60 electrons with spin and two valleys in a two-dimensional parabolic dot

N = 60 electrons with spin and two valleys have H = Σ½(pᵢ² + rᵢ²) + ΣV(rᵢⱼ) on ℝ², in oscillator units, with V = 2/r for each of 1770 pair distances r. E is the ground-state energy.

Bounds are rounded outwards (lower ones down, upper ones up); a tiny safety margin can shift even round values. Gaps come from the printed numbers.

Filling shells gives 4 × 1 + 8 × 2 + 12 × 3 + 16 × 4 + 20 × 5 = 220 for V = 0, of which 219 is internal. Keeping fractions x of the internal kinetic energy and y of the trap leaves 219√(xy).

Tangent: convexity in r² gives 1/r ≥ 3/(2 × 5.1) − r²/(2 × 5.1³). Over 1770 pairs that uses 60 × 2/5.1³ = 0.90463 of the trap, so E ≥ 1 + 219√0.09537 + 5310/5.1, at least 1109.80.

Pairs: give them 0.8 of the kinetic energy and 0.98 of the trap, as 1.6p²/60 + 0.98r²/120 + 2/r each. Its levels are certified to be at least 0.6296 if even and 0.6307 if odd, and the Young diagram [4¹⁵] allows the most even pairs, (1770 − 330)/2 = 720. So E ≥ 1 + 219√(0.2 × 0.02) + 720 × 0.6296 + 1050 × 0.6307 ≥ 1130.39. Giving them everything, as Hall and Post do, yields 1129.95.

Onsager: centre a countercharge 60 on the centre of mass, ρ = 0, with surface density ∝ √(6.7² − ρ²). In the plane its potential is at least 45π(1 − ρ²/89.78)/6.7, and its self-energy is 1080π/6.7. Spreading each electron on a sphere of radius 6.7/√180 costs at most √180/6.7. As field energy is positive, ΣV + 0.94009 × ½Σρᵢ² ≥ 2 × (759.609 − 120.147) up to rounding, so E ≥ 1 + 219√0.05991 + 1278.924, at least 1333.52.

From above, take the closed-shell determinant at internal frequency Ω. By relative quanta q, with 1/r in units of √(πΩ/2):
q | pairs | ⟨1/r⟩ | product
0 | 12645/64 | 1 | 197.578
1 | 825/2 | 1/2 | 206.250
2 | 2025/8 | 1/2 | 126.563
3 | 2925/8 | 3/8 | 137.109
4 | 5625/32 | 3/8 | 65.918
5 | 825/4 | 5/16 | 64.453
6 | 315/4 | 5/16 | 24.609
7 | 525/8 | 35/128 | 17.944
8 | 945/64 | 35/128 | 4.037
The sum is 844.461, so the energy is 1 + 109.5(Ω + 1/Ω) + 2116.750√Ω, and Ω = 0.21 gives E ≤ 1515.45.

Relative to the shift 1515.45 − 220, the gaps are 31% for the tangent, 30% for pairs and 14% for Onsager, so 1333.52 ≤ E ≤ 1515.45.

For other N:
N | free | tangent point | tangent bound | radius | Onsager | Ω | upper
30 | 80 | 4.05 | 347.80 | 5.35 | 392.14 | 0.25 | 472.01
59 | 215 | 5.05 | 1079.37 | 6.65 | 1294.96 | 0.21 | 1473.50
61 | 226 | 5.1 | 1141.22 | 6.75 | 1372.65 | 0.21 | 1558.47
120 | 624 | 6.35 | 3530.19 | 8.4 | 4439.42 | 0.19 | 4854.47